Bounds on the spin states of two spin-1 ions joined by two ligands at 105°

The cluster has eight orbitals and 12 electrons, with model parameters in eV:
- ions A and B: orbitals d₁ and d₂ at ε = −12; U = 8, J = 1
- ligands L and M: orbitals x and y at ε = −8; U = 4, J = 0.8
Each atom has Σ εᵢnᵢ + U Σ nᵢ↑nᵢ↓, plus Kanamori's (U − 5J/2)nᵢnⱼ − 2J Sᵢ·Sⱼ + J(c†ᵢ↑c†ᵢ↓cⱼ↓cⱼ↑ + h.c.) for each pair of its orbitals. The hopping −t Σσ (c†ᵢσ cⱼσ + h.c.) has t = 0.95 for A(d₁)–L(x) and A(d₁)–M(x); t = −0.95 for B(d₁)–L(x) and B(d₁)–M(x); t = 0.73 for A(d₁)–L(y), B(d₁)–L(y), A(d₁)–M(y) and B(d₁)–M(y).

E(S) is this finite model's lowest energy with total spin S, measured from −70 eV, the rounded minimum without hopping. Which spin is lowest, and how much of the Hilbert space does a proof need?

Bounds are rounded outwards (lower ones down, upper ones up, after a tiny safety margin that can shift even round values). Differences and percentages come from the printed numbers.

Write n(s) for an atom with n electrons and spin s. The atomic multiplets used below are
- A and B: 1(1/2) at −12; 2(1) at −19; 2(0) at −17; 3(1/2) at −17
- L and M: 2(1) at −14.4; 2(0) at −12.8 and −11.2; 3(1/2) at −16; 4(0) at −16

Sort the states of spin S into classes by the multiplet on each atom, merging classes that differ by a symmetry of the bond pattern. If a state's parts have lengths xₖ, then ⟨H⟩ ≥ Σ fₖxₖ² − 2Σ τₖₗxₖxₗ, where fₖ is class k's atomic energy and τₖₗ, for l < k, is the norm of the hopping between two classes. So this comparison matrix's lowest eigenvalue bounds E(S) from below. H also conserves the parity of the electron count in each of {A(d₁), L(x), L(y), M(x), M(y), B(d₁)}, A(d₂) and B(d₂), so each parity sector can have its own matrix, and E(S) is at least the least of their bounds. Numerically a lowest state lies in (even, odd, odd) for S = 0, 1 and 2. There the matrix has nine classes for S = 0, nine classes for S = 1 and four classes for S = 2.

class | A L M B | f | τ to earlier rows, S = 0 | τ to earlier rows, S = 1 | τ to earlier rows, S = 2 | x² at the bound, S = 0 | true weight
1 | 2(1) 4(0) 4(0) 2(1) | 0 | – | – | – | 0.462 | 0.581
2 | 2(1) 4(0) 4(0) 2(0) | 2 | no such state | – | no such state | – | –
3 | 3(1/2) 4(0) 3(1/2) 2(1) | 2 | 2.40 to 1 | 2.40 to 1, 1.69 to 2 | 2.40 to 1 | 0.405 | 0.369
4 | 2(0) 4(0) 4(0) 2(0) | 4 | – | no such state | no such state | 0.004 | <10⁻⁵
5 | 3(1/2) 3(1/2) 3(1/2) 3(1/2) | 4 | 1.76 to 3 | 1.81 to 3 | 1.90 to 3 | 0.051 | 0.032
6 | 3(1/2) 4(0) 3(1/2) 2(0) | 4 | 2.40 to 4, 1.76 to 5 | 1.69 to 2, 1.50 to 5 | no such state | 0.028 | 0.0009
7 | 3(1/2) 4(0) 2(1) 3(1/2) | 5.6 | 0.847 to 3, 1.47 to 6 | 1.47 to 3, 1.20 to 6 | 1.69 to 3 | 0.010 | 0.004
8 | 3(1/2) 4(0) 2(0) 3(1/2) | 7.2 | 1.47 to 3, 0.847 to 6 | 1.47 to 3, 0.847 to 6 | no such state | 0.013 | 0.010
9 | 3(1/2) 4(0) 2(0) 3(1/2) | 8.8 | 1.47 to 3, 0.847 to 6 | 1.47 to 3, 0.847 to 6 | no such state | 0.009 | 0.0009
10 | 3(1/2) 4(0) 4(0) 1(1/2) | 9 | 2.08 to 3, 1.20 to 6 | 2.08 to 3, 1.20 to 6 | no such state | 0.018 | 0.002

With their entries unrounded, the matrices' lowest eigenvalues are at least −2.2436, −2.7365 and −1.9431. Next, keep all states below a cut in f. Alone they give an upper bound. Keeping their coupling to the rest, whose own block is replaced by floors from its comparison matrix, gives a lower bound. For S = 0 the cuts keep 1, 17, 93 and 154 of 336 states. The last row is a verified diagonalization, and the others took 1.2 s in all.

method | E(0) | E(1) | E(2)
classes by charge alone | ≥ −3.7179 | ≥ −3.1478 | ≥ −2.1426
classes by multiplet | ≥ −2.8232 | ≥ −3.5200 | ≥ −2.1426
classes by multiplet and parity | ≥ −2.2436 | ≥ −2.7365 | ≥ −1.9431
cut at 1 eV | [−2.244, 0.001] | [−2.737, 0.001] | [−1.944, 0.001]
cut at 3 eV | [−2.244, −1.596] | [−2.030, −1.596] | [−1.881, −1.596]
cut at 6 eV | [−1.906, −1.800] | [−1.8972, −1.8288] | [−1.8803, −1.8802]
cut at 10 eV | [−1.9054, −1.9053] | [−1.8972, −1.8971] | [−1.8803, −1.8802]
all states | [−1.90536, −1.90535] | [−1.89720, −1.89719] | [−1.88021, −1.88020]

For S = 0 the multiplet bound in the sector shown misses the last row's upper end by 0.33825 eV, or 18% of |E(0)|, which measures the gain from hopping. Making the true state's couplings between classes all negative changes nothing, so the slack comes from its parts not attaining the norms and floors. Finer classes needn't help: for S = 1, splitting the charge classes by multiplet lowers the bound. The ground state is a singlet, and the triplet is 8.15 to 8.17 meV higher. Given its upper bound, the rows down to the cut at 6 eV already exclude the other spins shown. Comparing the bounds by multiplet and parity with each other would wrongly favour S = 1. Successive intervals from S = 0 are in the ratio 1 : 2.08, where a Heisenberg coupling gives 1 : 2 and pure double exchange gives equal ones.

With every hopping scaled, the bound by multiplet and parity and a numerical eigenvector give these brackets.

factor | E(0) | E(1) | E(2) | width/|E(0)|
0.25 | [−0.1746, −0.1710] | [−0.184, −0.170] | [−0.1720, −0.1707] | 2.1%
0.5 | [−0.655, −0.612] | [−0.752, −0.611] | [−0.622, −0.609] | 7.0%
1.5 | [−4.316, −3.436] | [−5.412, −3.413] | [−3.493, −3.363] | 26%
2 | [−7.482, −6.183] | [−8.708, −5.678] | [−5.130, −4.929] | 21%